Certified correlations of the spin-(1, ½, ½, 1) Heisenberg chain of linked squares

Each cell n ∈ ℤ has spins aₙ, bₙ, cₙ and dₙ of lengths 1, ½, ½ and 1 (ħ = 1), and

H = Σₙ [aₙ·bₙ + aₙ·cₙ + bₙ·dₙ + cₙ·dₙ + 2 dₙ·aₙ₊₁].

Bound the mean of O = dₙ·aₙ₊₁, averaged over n, in every ground state, and then other correlations.

Bounds, including those on probabilities, are rounded outwards (lower ones down, upper ones up). Widths and probabilities come from the printed bounds.

The spectrum of O runs from −2 to 1. A matrix-product state of bond dimension χ = 48 has energy at most U = −5.7005 per cell. A ground state of H is a trial state for H + tΣₙO, so if that operator's energy is at least L(t), then t⟨O⟩ ≥ L(t) − U.

For t = 2, that operator is the sum of the translates of

K = a₂·b₂ + a₂·c₂ + b₂·d₂ + c₂·d₂ + 2 d₁·a₂ + 2 d₂·a₃.

The lowest sectors of K begin at −8 for total spin 0, −9.2262 for 1 and −6.731 for 2. So ⟨O⟩ ≥ (−9.227 + 5.7005)/2 ≥ −1.764.

For t = −2, take

K = a₁·b₁ + a₁·c₁ + b₁·d₁ + c₁·d₁.

The cluster also holds a₂, which this operator leaves free but the sectors count. The lowest sectors of K begin at −3 for total spin 0, −3 for 1 and −3 for 2. So ⟨O⟩ ≤ (−3 + 5.7005)/(−2) ≤ −1.350.

Averaged over translations, any state's density matrix on the consecutive sites b₁, c₁, d₁, a₂, b₂, c₂, d₂, a₃, b₃ (written b₁…b₃) has equal marginals on its first and last five spins. Minimizing the energy over all such matrices, at round values of t picked with hindsight from the optimization below, gives:

t | L(t) | ⟨O⟩
−2 | −3.001 | ≤ −1.349
−1 | −4.278 | ≤ −1.422
−0.5 | −5.008 | ≤ −1.385
0.5 | −6.587 | ≥ −1.773
1 | −7.423 | ≥ −1.723
2 | −9.165 | ≥ −1.733

With t optimized for each side, and shown rounded, the interval closes as follows. Each row rests on separate certificates, which are not printed. At infinite t, H drops out, which leaves a bound on O alone, such as an end of its spectrum. Widths are fractions of the operator's spectral range.

best cluster tried of each length, by L(0) | L(0) | best t (lower, upper) | ⟨O⟩ | width | time
a₁…a₂ | −6.459 | ∞, −2.0 | −2 to −1.350 | 22% | 0.1 s
d₁…a₃ | −5.831 | 1.72, −1.202 | −1.762 to −1.395 | 12% | 0.3 s
c₁…a₃ | −5.830 | 1.72, −1.197 | −1.762 to −1.395 | 12% | 0.4 s
a₁…d₂ | −5.830 | 1.72, −1.19 | −1.762 to −1.395 | 12% | 0.6 s
b₁…b₃ | −5.780 | 1.227, −0.949 | −1.720 to −1.423 | 9.9% | 2 s

Without any U, b₁…b₃ allows −2 to 1; with U = −3.99999 (χ = 1), −2 to −0.499; with U = −5.279 (χ = 2), −1.888 to −1.141; with U = −5.598 (χ = 4), −1.784 to −1.334.

The same method bounds other means. The last two columns, from the density matrix that gives L(0) and from the trial state, are uncertified.

operator | spectral range | proved on b₁…b₃ | width | at L(0) | trial state
aₙ·bₙ | 1.5 | −0.817 to −0.467 | 23% | −0.659 | −0.636
dₙ·aₙ₊₁ | 3 | −1.720 to −1.423 | 9.9% | −1.581 | −1.578
bₙ·cₙ | 1 | 0.203 to 0.25 | 4.7% | 0.249 | 0.250
(dₙ·aₙ₊₁)² | 3 | 2.414 to 3.195 | 26% | 2.819 | 2.790
cₙ·aₙ₊₁ | 1.5 | 0.314 to 0.495 | 12% | 0.440 | 0.404
aₙ·dₙ | 3 | 0.409 to 0.883 | 16% | 0.686 | 0.600
cₙ·bₙ₊₁ | 1 | −0.393 to −0.104 | 29% | −0.248 | −0.201
aₙ·aₙ₊₁ | 3 | −0.981 to −0.275 | 24% | −0.641 | −0.492
aₙ·bₙ₊₁ | 1.5 | 0.093 to 0.448 | 24% | 0.335 | 0.223

These averages over n have consequences. The spins aₙ and bₙ add up to ½ with mean probability 64.4 to 87.8%. The spins dₙ and aₙ₊₁ are entangled for at least some n, as −1.423 < −1, the limit for separable states.